Delsarte–Yudin bounds for 20 particles on the sphere S⁴ with the flat-topped repulsion exp(−(r/1.2)⁸)

N = 20 classical particles lie on the unit sphere in ℝ⁵, and r is the chord between two. The energy E sums exp(−(r/1.2)⁸) over all 190 pairs, and E₀ is its minimum. Particles may coincide.

Bounds are rounded outwards (lower ones down, upper ones up). Gaps and the slack on the trial come from the printed bounds, and shares of the slack are rounded so that they add up.

Write exp(−(r/1.2)⁸) as f(t), with t = x·y = 1 − r²/2. The zonal polynomials of S⁴ are P₁ = t, P₂ = (5t² − 1)/4, P₃ = (7t³ − 3t)/4, P₄ = (21t⁴ − 14t² + 1)/8, P₅ = (33t⁵ − 30t³ + 5t)/8, … By the addition theorem, each structure factor S_k = 1 + (1/10) Σ_pairs P_k(t) is a sum of squares. For h = Σ c_k P_k,
E = 200 c₀ − 10 h(1) + Σ_pairs (f − h) + 10 Σ_(k≥1) c_k S_k,
so E₀ ≥ 200 c₀ − 10 h(1) if h ≤ f and c₁, c₂, … ≥ 0. Numerically f = 0.259 + 0.688 P₁ + 0.572 P₂ − 0.133 P₃ − 0.547 P₄ − 0.204 P₅ + 0.288 P₆ + … The negative P₃ term rules out h = f.

Linear programs find h, and interval arithmetic proves h ≤ f. The dual optimum (uncertified) gives a particle w partners at each contact point t, and its first negative S_k shows the least degree worth trying next.
degree | t (w) with w ≥ 0.01 | f(t) | lower bound | next S_k ≤ −0.002 (k ≤ 20) | seconds
1 | −0.053 (19) | 0.01 | 1.9 | S₂ = −3.7 | 0.05
2 | −1 (2.3), 0.036 (16), 1 (0.7) | <10⁻¹², 0.04, 1 | 13.45 | S₃ = −1.0 | 0.02
3 | −1 (2), 0 (16), 1 (1) | <10⁻¹², 0.024, 1 | 13.873 | – | 0.05

The best of 300 descents puts the particles on 10 sites, to within r = 0.02: 1 site holding 3, 8 sites holding 2 and 1 site holding 1. Pairs of sites lie at t = −1 (×1), −0.997 (×4), −0.035 (×8), 0.001 (×24), 0.035 (×8). Its S_k start 0.10, 3.1×10⁻⁵, 0.29, 6.0, 0.18, 2.7. Its verified energy gives 13.873 ≤ E₀ ≤ 14.673. Relative to the upper bound, the gap is 87% at degree 1, 8.3% at 2 and 5.5% at 3.

A short certificate is exactly
h = 0.119 + 0.42 P₁ + 0.38 P₂ + 0.08 P₃,
with h ≤ f proved on 13 subintervals. It has h(1) = 0.999 against f(1) = 1, so E₀ ≥ 13.810. Its slack on the trial is 0.863. From unrounded values, the S_k supply 77.3% of that, including S₁ (50.0%) and S₃ (27.3%). The table shares out the rest, assigning the trial's pairs to the nearest local minimum of f − h.
t | P₁, P₂, P₃ | f | h | pairs | share of slack
−1 | −1, 1, −1 | <10⁻¹² | −0.001 | 19 | 3.0%
−9×10⁻⁵ | −9×10⁻⁵, −0.25, 7×10⁻⁵ | 0.024 | 0.024 | 160 | 18.4%
1 | 1, 1, 1 | 1.000 | 0.999 | 11 | 1.3%

The same h gives E₀ ≥ 0.0595N² − 0.4995N for every N.
N | lower | trial's sites × occupancy | upper
18 | 10.287 | 8×2 + 2×1 | 11.007
19 | 11.98 | 1×3 + 7×2 + 2×1 | 13.24
20 | 13.810 | 1×3 + 8×2 + 1×1 | 14.673
21 | 15.750 | 1×3 + 9×2 | 16.220
22 | 17.809 | 2×3 + 8×2 | 18.587

Must particles come close? If all pairs have r ≥ r₀, h ≤ f is only needed there, and degree 20 gives E ≥ 13.969 for r₀ = 0.1, E ≥ 14.264 for r₀ = 0.2 and E ≥ 14.785 for r₀ = 0.3. The last exceeds the upper bound, so every ground state has a pair with r < 0.3.